Forces and potentials from energy bounds for ¹Σ⁺ and ³Σ⁺ in He₂H³⁺ (line, R = 2.5 bohr)

Two electrons move in the continuum around fixed nuclei: He(1), He(2) and H lie on a line in that order, with spacing R, where R = 2.5. In atomic units Ĥ = h₁ + h₂ + 1/r₁₂, with h = −∇²/2 − 2/r_He(1) − 2/r_He(2) − 1/r_H. Energies omit the nuclear repulsion, 2/2.5 + 4/2.5 + 2/5 = 2.8. The point group is C∞v, of whose rotations about the z axis only multiples of 45° are used to sort the states. In each of the sectors ¹Σ⁺ (totally symmetric) and ³Σ⁺, the levels are E₀ ≤ E₁ ≤ …, with each multiplet counted once. What does an enclosure of E₀ prove about the exact state?

Bounds are rounded outwards (lower ones and ρ down, upper ones up), and the factor 2λ + 2c − s is rounded up. Relative widths come from the printed numbers.

Certified lower bounds on the levels of h include −3.2341 (1σ), −2.9733 (2σ) and −1.7376 (3σ). Their sums bound the levels of Ĥ, as the repulsion is positive. Bazley's projection, 1/r₁₂ ≥ (Q r₁₂ Q)⁻¹ with Q spanned by the pairs of 38 orbitals, restores part of it:

sector | some low configurations without repulsion | Bazley's E₀ ≥ | Bazley's E₁ ≥
¹Σ⁺ | (1σ)² −6.4682, 1σ 2σ −6.2074, (2σ)² −5.9466 | −5.8467 | −5.3250
³Σ⁺ | 1σ 2σ −6.2074, 1σ 3σ −4.9717, 2σ 3σ −4.7109 | −5.8008 | −4.5911

A normalized ψ of K correlated Gaussians has λ = ⟨Ĥ⟩ and r = (Ĥ − λ)ψ. Even with half its kinetic energy, h is certified to stay above −6. So with T the electrons' kinetic energy and any s > 0, Ĥ + c ≥ (T + s)/2 for c = 12 + s/2. Given ρ ≤ E₁ and μ ≥ ⟨r|(Ĥ + c)⁻¹|r⟩, the weighted Temple inequality bounds λ − E₀ by ε = μ(ρ + c)/(ρ − λ). Where Bazley's bound on E₀ is closer, ε is the distance to that. The part χ of ψ orthogonal to the exact state lies above ρ and has ⟨χ|Ĥ − E₀|χ⟩ ≤ ε, so ‖χ‖² ≤ b = ε/(ρ − λ) and ⟨χ|T|χ⟩ ≤ τ = 2ε + (2λ + 2c − s)b. By hydrogen's inequality ⟨χ|1/r|χ⟩ ≤ ‖χ‖‖∇χ‖, its 1/r₁₂ is at most √(bτ), and its Σ1/r over both electrons twice that. For an operator A ≥ 0, √⟨A⟩ obeys the triangle inequality, so the exact mean lies between the two values (√⟨ψ|A|ψ⟩ ± √⟨χ|A|χ⟩)², once the larger is divided by 1 − b. Each step is rounded outwards, with μ covering the rounding of λ, and each ± has one more unit in its last digit for the rounding of the root before it.

¹Σ⁺ has ρ = −5.325, s = 2 and c = 13. Some smaller bases give:

K | λ | μ | ε | b | τ | √(T in ψ) ± √τ | exact T
32 | −5.8368 | 0.00254 | 0.0099 | 0.0194 | 0.260 | 1.946 ± 0.511 | [2.0, 6.2]
64 | −5.83777 | 0.000314 | 0.00470 | 0.00917 | 0.123 | 1.945 ± 0.352 | [2.5, 5.4]
128 | −5.837890 | 2.57×10⁻⁵ | 0.000385 | 0.000751 | 0.0101 | 1.945 ± 0.102 | [3.39, 4.20]

At K = 256 (23 s), λ = −5.8378990 and μ = 2.25×10⁻⁶. Rounding up, ε = 0.0000337, b = 0.0000337/0.5128990 = 6.58×10⁻⁵, τ = 2·0.0000337 + 12.33·6.58×10⁻⁵ = 0.000879 and √(bτ) = 0.000241.

A | mean in ψ | its root ± √(bound in χ) | exact mean | relative width
T | 3.78290 | 1.9450 ± 0.0298 | [3.66, 3.91] | 6.6%
1/r₁₂ | 0.44574 | 0.6676 ± 0.0157 | [0.424, 0.467] | 9.6%
Σ1/r_He(1) | 2.31224 | 1.5206 ± 0.0221 | [2.24, 2.39] | 6.5%
Σ1/r_He(2) | 2.41663 | 1.5546 ± 0.0221 | [2.34, 2.49] | 6.2%
Σ1/r_H | 0.60879 | 0.7802 ± 0.0221 | [0.574, 0.644] | 11%

³Σ⁺ has ρ = −4.592, s = 2 and c = 13. Some smaller bases give:

K | λ | μ | ε | b | τ | √(T in ψ) ± √τ | exact T
32 | −5.79551 | 0.00102 | 0.00529 | 0.00440 | 0.0652 | 2.013 ± 0.257 | [3.0, 5.2]
64 | −5.795880 | 0.000125 | 0.000874 | 0.000726 | 0.0108 | 2.013 ± 0.105 | [3.64, 4.49]
128 | −5.7959242 | 9.74×10⁻⁶ | 0.0000681 | 5.66×10⁻⁵ | 0.000839 | 2.0132 ± 0.0291 | [3.93, 4.18]

At K = 256 (20 s), λ = −5.79592733 and μ = 1.10×10⁻⁶. Rounding up, ε = 0.00000769, b = 0.00000769/1.20392733 = 6.39×10⁻⁶, τ = 2·0.00000769 + 12.41·6.39×10⁻⁶ = 9.47×10⁻⁵ and √(bτ) = 2.46×10⁻⁵.

A | mean in ψ | its root ± √(bound in χ) | exact mean | relative width
T | 4.053096 | 2.01323 ± 0.00975 | [4.013, 4.093] | 2.0%
1/r₁₂ | 0.401454 | 0.63360 ± 0.00497 | [0.395, 0.408] | 3.2%
Σ1/r_He(1) | 2.405366 | 1.55092 ± 0.00703 | [2.383, 2.428] | 1.9%
Σ1/r_He(2) | 2.416175 | 1.55441 ± 0.00703 | [2.394, 2.439] | 1.9%
Σ1/r_H | 0.607397 | 0.77936 ± 0.00703 | [0.596, 0.619] | 3.8%

The total energy E is E₀ ∈ [λ − ε, λ] plus the centres' own 2.8. The virial theorem gives the force on a uniform stretch, −R dE/dR = E + ⟨T⟩:

state | E | E + ⟨T⟩ | dE/dR | the frame tends to
¹Σ⁺ | [−3.0380, −3.0378] | [0.6220, 0.8722] | [−0.35, −0.24] | expand
³Σ⁺ | [−2.9960, −2.9959] | [1.0170, 1.0971] | [−0.439, −0.406] | expand

The exact means are ordered (with overlapping ones in braces) as follows.
T: ¹Σ⁺ < ³Σ⁺
1/r₁₂: ³Σ⁺ < ¹Σ⁺
Σ1/r_He(1): {¹Σ⁺, ³Σ⁺}
Σ1/r_He(2): {¹Σ⁺, ³Σ⁺}
Σ1/r_H: {¹Σ⁺, ³Σ⁺}